Weighted cluster bounds for the mass-imbalanced Hubbard model on the dimerized zigzag ladder at n = 1

Spin-½ electrons move on an infinite one-dimensional lattice with sites A and B in each cell. Each cell's bonds, with the far end's cell offset in brackets, are of three types:
  α (strong): A–B, with t↑ = 1, t↓ = 0.2
  β (weak): B–A(1), with t↑ = 0.3, t↓ = 0.06
  γ (second neighbours): A–A(1), B–B(1), with t↑ = −0.3, t↓ = −0.06
Each site has four bonds.

  H = Σ_bonds [−t↑ T↑_ij − t↓ T↓_ij] + Σ_sites U d_i,

with T↑_ij = c†_i↑ c_j↑ + h.c., T↓_ij = c†_i↓ c_j↓ + h.c., n_i = n_i↑ + n_i↓ and d_i = n_i↑ n_i↓. Here U = 8. There is n = 1 electron per site, with any magnetization, and e is the ground-state energy per site. How well do clusters of 2 to 8 sites bound e from below?

Bounds are rounded outwards (lower ones down, upper ones up), and levels are rounded down unless marked “about”. Unless stated otherwise, gaps and percentages come from the printed numbers.

Single bonds. Sharing each site's terms equally among its bonds writes H − μ Σ n_i, with μ = 2, as a sum of two-site operators h.
  α, 1 per cell: h = −T↑_12 − 0.2 T↓_12 + 2(d_1 + d_2) − 0.5(n_1 + n_2). With N = 0 to 4 electrons the lowest levels are 0, −1.5, −0.2√61 ≥ −1.5621, −0.5 and 2.
  β, 1 per cell: h = −0.3 T↑_12 − 0.06 T↓_12 + 2(d_1 + d_2) − 0.5(n_1 + n_2). The levels are 0, −0.8, −0.04√706 ≥ −1.0629, 0.2 and 2.
  γ, 2 per cell: h = 0.3 T↑_12 + 0.06 T↓_12 + 2(d_1 + d_2) − 0.5(n_1 + n_2). The levels are 0, −0.8, −0.04√706 ≥ −1.0629, 0.2 and 2.
A cell has ⟨Σ n_i⟩ = 2, so e ≥ [−1.5621 − 1.0629 + 2 × (−1.0629) + 2 × 2]/2 = −0.3754.

Upper bounds come from trial states. Uncorrelated sites, filled at random so as to minimize just the on-site terms, have energy 0. A Hartree–Fock state in a doubled cell (local spins up to 0.49, hardly any net spin) gives e ≤ −0.075007. Matrix-product states of bond dimension 16 and 40 give e ≤ −0.096140 and −0.096141. A gap is the distance from a lower bound to −0.096141, relative to the energy 0.096141 gained over the uncorrelated sites.

Anderson's clusters. Averaging a ground state over the lattice's symmetries keeps its energy and gives equivalent terms equal means. All sites are equivalent. So if a cluster operator h has the same total coefficient, for each type of term, as one cell of H − μ Σ n_i, then 2e − 2μ = ⟨h⟩, which is at least the lowest level λ of h over all sectors of particle number and Sᶻ. Each bound has its own best μ, and a cluster's means refer to a mixture of the lowest states of h with the right density. The table gives the lower bound on e when each total is shared equally, and when the shares are optimized. Sites are named by position, so B1 is site B of cell 1.
row | sites | shape | bonds | largest sector | equal weights | optimized | gap | seconds
(a) | A0 B0 A1 | triangle | 1α 1β 1γ | 9 | −0.159238 | −0.117451 | 22% | 0.2
(b) | A0 B0 A1 B1 | two triangles | 2α 1β 2γ | 36 | −0.105919 | −0.103247 | 7.4% | 0.2
(c) | A0 B0 A1 B1 A2 | three triangles | 2α 2β 3γ | 100 | −0.122895 | −0.097906 | 1.8% | 1
(d) | A0 B0 A1 B1 A2 B2 | four triangles | 3α 2β 4γ | 400 | −0.100512 | −0.096808 | 0.69% | 1
(e) | A0 B0 A1 B1 A2 B2 A3 | five triangles | 3α 3β 5γ | 1225 | −0.113527 | −0.096587 | 0.46% | 13
(f) | A0 B0 A1 B1 A2 B2 A3 B3 | six triangles | 4α 3β 6γ | 4900 | −0.099009 | −0.096434 | 0.30% | 28
With equal weights (c) and (e) each lose to some smaller cluster. Optimized, (c) with 5 sites beats every equal-weight row.

Number the sites as listed, from 1. Row (a) has bonds α 12, β 23, γ 13. Its optimized weights, at μ = 3.021, round to
  h = −0.2 T↓_12 − 0.06 T↓_23 + 0.12 T↓_13 − T↑_12 − 0.3 T↑_23 + 0.6 T↑_13 + 11.334 d_1 + 4.674 d_2 − 0.008 d_3 − 4.407 n_1 − 1.642 n_2 + 0.007 n_3.
With 0, 1, 2, … electrons the lowest levels are about 0.00, −4.78, −6.278, −6.277, −6.277, −3.31, 3.92. The proved minimum gives e ≥ [−6.277521 + 3.021 × 2]/2 ≥ −0.117761. A separate certificate, not shown, has less rounded coefficients, and its own minimum over all particle numbers gives −0.117451.

Row (b) has bonds α 12 34, β 23, γ 13 24. Its optimized weights, at μ = 4, round to
  h = −0.2(T↓_12 + T↓_34)/2 − 0.06 T↓_23 + 0.12(T↓_13 + T↓_24)/2 − (T↑_12 + T↑_34)/2 − 0.3 T↑_23 + 0.6(T↑_13 + T↑_24)/2 + 0.66(d_1 + d_4)/2 + 15.34(d_2 + d_3)/2 − 0.07(n_1 + n_4)/2 − 7.93(n_2 + n_3)/2.
The levels are about 0.00, −4.27, −8.11, −8.171, −8.206, −7.91, −7.59, −4.17, 0.00. The proved minimum gives e ≥ [−8.206494 + 4 × 2]/2 = −0.103247.

Row (c) has bonds α 12 34, β 23 45, γ 13 24 35. Its optimized weights, at μ = 2.73, round to
  h = −0.05 T↓_12 − 0.15 T↓_34 − 0.04 T↓_23 − 0.02 T↓_45 + 0.05 T↓_13 + 0.02 T↓_24 + 0.05 T↓_35 − 0.06 T↑_12 − 0.94 T↑_34 − 0.24 T↑_23 − 0.06 T↑_45 + 0.25 T↑_13 + 0.1 T↑_24 + 0.25 T↑_35 + 0.7 d_1 + 0.74 d_2 + 12.09 d_3 + 2.47 d_4 − 0.04 n_1 − 0.07 n_2 − 5.15 n_3 − 0.2 n_4.
The levels are about 0.00, −5.35, −5.56, −5.649, −5.656, −5.656, −5.656, −5.03, −4.31, −2.07, 5.08. The proved minimum gives e ≥ [−5.656006 + 2.73 × 2]/2 = −0.098003. A separate certificate with less rounded coefficients gives −0.097906.

Row (d) has bonds α 12 34 56, β 23 45, γ 13 24 35 46. In its certificate, at μ = 3.78, h is the sum over rows of the coefficient times the average of the operators.
operators | equal share | mean at equal shares (uncertified) | optimized coefficient, rounded
T↑_ij on α bonds, total −1:
  T↑_12, T↑_56 | 2/3 | 0.28 | −0.1
  T↑_34 | 1/3 | 0.28 | −0.9
T↓_ij on α bonds, total −0.2:
  T↓_12, T↓_56 | 2/3 | 0.28 | −0.01
  T↓_34 | 1/3 | 0.28 | −0.19
T↑_ij on γ bonds, total 0.6:
  T↑_13, T↑_46 | 1/2 | −0.06 | 0.29
  T↑_24, T↑_35 | 1/2 | −0.06 | 0.31
T↓_ij on γ bonds, total 0.12:
  T↓_13, T↓_46 | 1/2 | −0.02 | 0.05
  T↓_24, T↓_35 | 1/2 | −0.01 | 0.07
d_i, total 16:
  d_1, d_6 | 1/3 | 0.01 | 0.07
  d_2, d_5 | 1/3 | 0.01 | 1.31
  d_3, d_4 | 1/3 | 0.01 | 14.62
n_i, total −7.56:
  n_1, n_6 | 1/3 | 1.00 | −0.03
  n_2, n_5 | 1/3 | 1.00 | −0.77
  n_3, n_4 | 1/3 | 1.00 | −6.76
The terms that leave no choice add −0.3(T↑_23 + T↑_45)/2 − 0.06(T↓_23 + T↓_45)/2.
The levels are about 0.00, −4.28, −6.94, −7.33, −7.722, −7.738, −7.754, −7.733, −7.712, −7.44, −7.16, −3.97, 0.88. The proved minimum gives e ≥ [−7.753645 + 3.78 × 2]/2 ≥ −0.096823. A separate certificate with less rounded coefficients gives −0.096808.

Reweighting (d) gains 0.003704, or 85% of its gap at equal weights. By the unrounded bounds of separate runs, reweighting only n_i gives 3% of that gain, only d_i gives 3%, only T↑_ij gives under 1% and only T↓_ij gives under 1%. Reweighting all but n_i gives 18%, all but d_i gives 3%, all but T↑_ij gives 34% and all but T↓_ij gives 95%.

Result: −0.096434 ≤ e ≤ −0.096141, a gap of 0.30%. The lower bound comes from row (f), by a separate certificate that is not shown. The best mean-field energy found, −0.075007, is too high by 0.021134 to 0.021427.